Temple's bound with a proved gap for a 12-site piece of the triangular lattice in the Hubbard model

The sites, with one orbital each, lie on a triangular grid:

     1   2
   3       4   5
 6   7   8       9
          10  11
            12

The 15 nearest-neighbour bonds are 1–2, 4–5, 6–7–8, 10–11–12, 1–3, 2–4, 3–6, 3–7, 4–8, 5–9, 8–10, 9–11 and 10–12. The Hamiltonian is H = −t Σ hᵢⱼ + U Σ nᵢ↑nᵢ↓, where hᵢⱼ = Σσ (c†ᵢσ cⱼσ + h.c.) hops along a bond. Here t = 1 and U = 4, so energies are in units of t.

With four electrons and total spin 0, this finite lattice model has 1,716 multiplets, with energies E₀ ≤ E₁ ≤ …. We bound E₀ from both sides, using only products of the Hamiltonian with vectors.

Bounds are rounded outwards: lower ones (including Temple's ρ) down, and upper ones (the mean energies) up. Differences and percentages come from the printed numbers.

Temple's inequality says that a state with mean energy m and variance σ² gives E₀ ≥ m − σ²/(ρ − m), provided that m < ρ ≤ E₁. It follows from ⟨(H − E₀)(H − ρ)⟩ ≥ 0. A Ritz value for E₁ is an upper bound, so it can't serve as ρ. But the repulsion is positive, so no level Eⱼ falls as U grows, and at U = 0 all are known. The one-electron levels are −2.6178, −2.2143, −1.6562, −1.0783, −1, 0.3001, 0.5392, 1, 1.2020, 1.5411, 1.6751 and 2.3091. Listing their occupations from the lowest up, the free singlets begin:

level | occupations | energy
E₀ | 22 | −9.6642
E₁ | 211 | −9.1061
E₂ | 121 | −8.7026
E₃ | 202 | −8.5480
E₄ | 2101 | −8.5282
E₅ | 21001 | −8.4499

The free E₁ gives ρ = −9.107, but at U = 4 the best trial state has m = −8.709697, which is above it. So start from E₃ ≥ −8.548 and raise U in steps, with the start and the steps planned from the numerical low spectrum up to the final U. Eⱼ ≥ x means that at most j levels lie below x, so finding i of them in a window under x leaves at most j − i below the window, there and at all larger U. Residuals verify each value to 10⁻⁴ (0.01 s in all, without the planning).

U | known | eigenvalues found below that | conclusion
0.35 | E₃ ≥ −8.548 | −8.5685 | E₂ ≥ −8.569
2 | E₂ ≥ −8.569 | −8.5726 | E₁ ≥ −8.573

So ρ = −8.573 is valid at U = 4, whereas such a chain from E₂ is estimated to end near −8.71. The trial states are Lanczos vectors grown from the free ground singlet, which has Σ⟨nᵢ↑nᵢ↓⟩ = 2×0.0091 + 2×0.0021 + 2×0.0795 + 0.0073 + 2×0.0372 + 2×0.0689 + 0.0247 = 0.4256, and so m ≈ −9.6642 + 4×0.4256. The tridiagonal matrix begins with −7.96, 0.39, 2.61, 2.26, 0.07 on its diagonal and 2.28, 3.12, 7.56, 3.80 beside it. Lehmann's bound is Temple's for the vector of the same Krylov space that makes it highest. Widths are shares of the 0.748 that m gains in all.

Lanczos steps | m ≥ E₀ | σ² | ρ − m | Temple | width | Lehmann | width
0 | −7.962 | 5.19 | −0.611 | no bound | – | no bound | –
1 | −8.543 | 0.593 | −0.030 | no bound | – | no bound | –
2 | −8.601 | 0.320 | 0.028 | −20.1 | 1537% | −17.4 | 1176%
3 | −8.6596 | 0.152 | 0.0866 | −10.42 | 235% | −9.80 | 152%
4 | −8.6841 | 0.0962 | 0.1111 | −9.55 | 116% | −9.13 | 60%
6 | −8.7055 | 0.0198 | 0.1325 | −8.86 | 21% | −8.789 | 11%
8 | −8.709 | 0.00262 | 0.136 | −8.729 | 2.7% | −8.722 | 1.7%
10 | −8.7095 | 0.000384 | 0.1365 | −8.7124 | 0.39% | −8.7113 | 0.24%
12 | −8.70966 | 0.000117 | 0.13666 | −8.71052 | 0.11% | −8.71007 | 0.055%
15 | −8.709697 | 0.0000121 | 0.136697 | −8.709786 | 0.012% | −8.709745 | 0.0064%

Taking E₀ ≈ −8.709697, after six steps the upper bound is off by 0.0042 and Temple's by 0.15. The inequality allows the admixed states to sit at ρ, 0.137 above E₀, while their typical excitation energy σ²/(m − E₀) is 0.0198/0.0042 ≈ 4.7. The numerical E₁ ≈ −8.269 in place of ρ would narrow Temple's last bracket by a factor of 3.22. Temple's last bound is −8.709786, and Lehmann's best gives −8.709745 ≤ E₀ ≤ −8.709697. This singlet is nondegenerate, with the next at least 0.136697 higher.